Certified correlations of the spin-½ Heisenberg diamond chain with bonds between its nodes

Each cell n ∈ ℤ has spins aₙ, bₙ and cₙ of length ½ (ħ = 1), and

H = Σₙ [−aₙ·bₙ − aₙ·cₙ − bₙ·aₙ₊₁ − cₙ·aₙ₊₁ + bₙ·cₙ + 1.5 aₙ·aₙ₊₁].

Bound the mean of O = aₙ·bₙ, averaged over n, in every ground state, and then other correlations.

Bounds, including those on probabilities, are rounded outwards (lower ones down, upper ones up). Widths and probabilities come from the printed bounds.

The spectrum of O runs from −0.75 to 0.25. A matrix-product state of bond dimension χ = 48 has energy at most U = −1.4146 per cell. A ground state of H is a trial state for H + tΣₙO, so if that operator's energy is at least L(t), then t⟨O⟩ ≥ L(t) − U.

For t = 2, that operator is the sum of the translates of

K = a₁·b₁ − a₁·c₁ − b₁·a₂ − c₁·a₂ + b₁·c₁ + 1.5 a₁·a₂.

For total spin 0, with a₁ + b₁ of length 0 or 1, the matrix is [[0, 9√3/8], [9√3/8, −1/4]]. The sectors of K begin at −(1 + 2√61)/8 ≈ −2.078 for total spin 0, −1.544 for 1 and 0.125 for 2. So ⟨O⟩ ≥ (−2.078 + 1.4146)/2 ≥ −0.332.

Averaged over translations, any state's density matrix on the consecutive sites a₁, b₁, c₁, a₂, b₂, c₂, a₃, b₃, c₃, a₄, b₄ (written a₁…b₄) has equal marginals on its first and last eight spins. Minimizing the energy over all such matrices, at round values of t picked with hindsight from the optimization below, gives:

t | L(t) | ⟨O⟩
−5 | −2.168 | ≤ 0.151
−2 | −1.642 | ≤ 0.114
−1 | −1.539 | ≤ 0.125
0.5 | −1.512 | ≥ −0.195
1 | −1.550 | ≥ −0.136
2 | −1.732 | ≥ −0.159

With t optimized for each side, and shown rounded, the interval closes as follows. Each row rests on separate certificates, which are not printed. Widths are fractions of the operator's spectral range.

best cluster tried of each length, by L(0) | L(0) | best t (lower, upper) | ⟨O⟩ | width | time
a₁…a₂ | −1.87501 | 2.75, −7.1 | −0.314 to 0.212 | 53% | 0.06 s
a₁…b₂ | −1.87501 | 2.6, −6.3 | −0.293 to 0.200 | 49% | 0.07 s
a₁…c₂ | −1.87501 | 2.6, −6.3 | −0.293 to 0.200 | 49% | 0.09 s
a₁…a₃ | −1.50001 | 1.08, −1.6 | −0.149 to 0.124 | 27% | 0.1 s
a₁…b₃ | −1.50001 | 1.11, −1.66 | −0.142 to 0.116 | 26% | 0.2 s
a₁…c₃ | −1.50001 | 1.179, −1.65 | −0.134 to 0.114 | 25% | 0.3 s
a₁…a₄ | −1.50001 | 1.19, −1.656 | −0.133 to 0.113 | 25% | 0.9 s
a₁…b₄ | −1.50001 | 1.192, −1.671 | −0.132 to 0.112 | 24% | 4 s

Without any U, a₁…b₄ allows −0.75 to 0.25; with U = −0.62499 (χ = 1), −0.492 to 0.25; with U = −1.12499 (χ = 2), −0.303 to 0.209; with U = −1.391 (χ = 4), −0.151 to 0.126.

The same method bounds other means. The last two columns, from the density matrix that gives L(0) and from the trial state, are uncertified.

operator | spectral range | proved on a₁…b₄ | width | at L(0) | trial state
aₙ·bₙ | 1 | −0.132 to 0.112 | 24% | 0.000 | 0.000
bₙ·cₙ | 1 | −0.75 to −0.640 | 11% | −0.750 | −0.750
aₙ·aₙ₊₁ | 1 | −0.501 to −0.443 | 5.8% | −0.500 | −0.443
aₙ·aₙ₊₂ | 1 | 0.136 to 0.25 | 11% | 0.250 | 0.182
aₙ·aₙ₊₃ | 1 | −0.538 to −0.071 | 47% | −0.500 | −0.151

These averages over n have consequences. The spins bₙ and cₙ are entangled for at least some n, as −0.64 < −0.25, the limit for separable states, and form a singlet with mean probability 89.0 to 100.0%. The spins aₙ and aₙ₊₁ are entangled for at least some n, as −0.443 < −0.25, and form a singlet with mean probability 69.3 to 75.1%. The sign of ⟨aₙ·bₙ⟩ stays open.